Concavity in a coupling for the Bose–Hubbard model on two triangles that share a side

The bonds ⟨ij⟩ are 1–2, 1–3, 2–3, 2–4, 3–4. N bosons have H = −Σ t(bᵢ†bⱼ + bⱼ†bᵢ) + Σ U nᵢ(nᵢ − 1)/2. Bound the lowest eigenvalue E(U) over the whole range given, and at its midpoint the ground-state mean O of dH/dU, which is Σ nᵢ(nᵢ − 1)/2.
  (a) N = 2; t = 1 on 2–3 and 2 elsewhere; −1 ≤ U ≤ 5
  (b) N = 2; t = 3 on 2–3 and 1 elsewhere; 2 ≤ U ≤ 4
  (c) N = 2; t = 3; −4 ≤ U ≤ 2
  (d) N = 2; t = 1; 2 ≤ U ≤ 6

Bounds are rounded outwards (lower ones down, upper ones up). Percentages come from the rounded numbers as printed.

(a) Use the symmetric wavefunction ψ of the N positions, labelled by the sites' occupations. A hop from a site with n bosons then carries a factor n. No off-diagonal element is positive, so by Perron–Frobenius some ground state is nonnegative and has every symmetry. Up to the site permutations (1 4) and (2 3), the amplitudes (with their weights) are ψ₁ on 2000 (2), ψ₂ on 1100 (8), ψ₃ on 1001 (2), ψ₄ on 0200 (2), ψ₅ on 0110 (2). The weight w counts the configurations that share an amplitude, times N!/Π nᵢ!. H is symmetric for the squared norm Σ wψ², and ⟨H⟩ = Σ wψ(Hψ)/Σ wψ². On the amplitudes, H acts as
  (Hψ)₁ = Uψ₁ − 8ψ₂
  (Hψ)₂ = −2ψ₁ − ψ₂ − 2ψ₃ − 2ψ₄ − 2ψ₅
  (Hψ)₃ = −8ψ₂
  (Hψ)₄ = −8ψ₂ + Uψ₄ − 2ψ₅
  (Hψ)₅ = −8ψ₂ − 2ψ₄

For any positive ψ, the lowest level is a weighted average of the entry-by-entry ratios Hψ/ψ, as the overlap of ψ with that nonnegative ground state shows. So the least ratio is a lower bound (Barta). Barta's bound at the two ends:
  at U = −1, ψ = (46, 48, 41, 59, 54) gives Hψ = (−430, −448, −384, −551, −502) and E ≥ −384/41 ≥ −9.37
  at U = 5, ψ = (31, 50, 49, 40, 59) gives Hψ = (−245, −408, −400, −318, −480) and E ≥ −400/49 ≥ −8.17
A minimum of linear functions is concave, so in between E lies above the chord through these bounds: E ≥ −9.17 + 0.2U.

The trial state (9, 12, 11, 12, 14) gives
  E ≤ [−1728 − 9984 − 2112 − 2976 − 3360 + (162 + 288)U]/(162 + 1152 + 242 + 288 + 392) = (−20160 + 450U)/2236,
so −8.770 ≤ E(2) ≤ −8.61. The midpoint's ground state is a trial state at both ends, so E(midpoint ± s) ≤ E(midpoint) ± sO. Thus (−8.17 + 8.61)/3 ≤ O ≤ (−8.61 + 9.37)/3, or 0.146 ≤ O ≤ 0.254. Numerically (uncertified) E(2) ≈ −8.615 and O ≈ 0.196, so the range is 55% of |O|.

(b) Now
  (Hψ)₁ = Uψ₁ − 4ψ₂
  (Hψ)₂ = −ψ₁ − 3ψ₂ − ψ₃ − ψ₄ − ψ₅
  (Hψ)₃ = −4ψ₂
  (Hψ)₄ = −4ψ₂ + Uψ₄ − 6ψ₅
  (Hψ)₅ = −4ψ₂ − 6ψ₄

Barta's bound at the two ends:
  at U = 2, ψ = (13, 30, 17, 48, 55) gives Hψ = (−94, −223, −120, −354, −408) and E ≥ −223/30 ≥ −7.44
  at U = 4, ψ = (11, 30, 18, 39, 51) gives Hψ = (−76, −209, −120, −270, −354) and E ≥ −209/30 ≥ −6.97
The chord gives E ≥ −7.91 + 0.235U.

The trial state (3, 7, 4, 10, 12) gives
  E ≤ [−168 − 2800 − 224 − 2000 − 2112 + (18 + 200)U]/(18 + 392 + 32 + 200 + 288) = (−7304 + 218U)/930,
so −7.205 ≤ E(3) ≤ −7.15. The ends then give (−6.97 + 7.15) ≤ O ≤ (−7.15 + 7.44), or 0.180 ≤ O ≤ 0.290. Numerically E(3) ≈ −7.153 and O ≈ 0.230, so the range is 48% of |O|.

(c) Now
  (Hψ)₁ = Uψ₁ − 12ψ₂
  (Hψ)₂ = −3ψ₁ − 3ψ₂ − 3ψ₃ − 3ψ₄ − 3ψ₅
  (Hψ)₃ = −12ψ₂
  (Hψ)₄ = −12ψ₂ + Uψ₄ − 6ψ₅
  (Hψ)₅ = −12ψ₂ − 6ψ₄

Barta's bound at the two ends:
  at U = −4, ψ = (36, 38, 28, 60, 49) gives Hψ = (−600, −633, −456, −990, −816) and E ≥ −50/3 ≥ −16.67
  at U = 2, ψ = (26, 36, 29, 42, 46) gives Hψ = (−380, −537, −432, −624, −684) and E ≥ −179/12 ≥ −14.92
The chord gives E ≥ −15.506 + 0.291U, with its left end kept and its slope rounded down.

The trial state (9, 11, 9, 15, 14) gives
  E ≤ [−2376 − 15312 − 2376 − 6480 − 6216 + (162 + 450)U]/(162 + 968 + 162 + 450 + 392) = (−32760 + 612U)/2134,
so −15.797 ≤ E(−1) ≤ −15.63. The ends then give (−14.92 + 15.63)/3 ≤ O ≤ (−15.63 + 16.67)/3, or 0.236 ≤ O ≤ 0.347. Numerically E(−1) ≈ −15.644 and O ≈ 0.285, so the range is 39% of |O|.

(d) Now
  (Hψ)₁ = Uψ₁ − 4ψ₂
  (Hψ)₂ = −ψ₁ − ψ₂ − ψ₃ − ψ₄ − ψ₅
  (Hψ)₃ = −4ψ₂
  (Hψ)₄ = −4ψ₂ + Uψ₄ − 2ψ₅
  (Hψ)₅ = −4ψ₂ − 2ψ₄

Barta's bound at the two ends:
  at U = 2, ψ = (25, 41, 35, 40, 52) gives Hψ = (−114, −193, −164, −188, −244) and E ≥ −193/41 ≥ −4.71
  at U = 6, ψ = (13, 33, 32, 21, 41) gives Hψ = (−54, −140, −132, −88, −174) and E ≥ −174/41 ≥ −4.25
The chord gives E ≥ −4.94 + 0.115U.

The trial state (6, 12, 11, 9, 15) gives
  E ≤ [−576 − 5088 − 1056 − 1404 − 1980 + (72 + 162)U]/(72 + 1152 + 242 + 162 + 450) = (−10104 + 234U)/2078,
so −4.480 ≤ E(4) ≤ −4.41. The ends then give (−4.25 + 4.41)/2 ≤ O ≤ (−4.41 + 4.71)/2, or 0.080 ≤ O ≤ 0.150. Numerically E(4) ≈ −4.413 and O ≈ 0.114, so the range is 61% of |O|.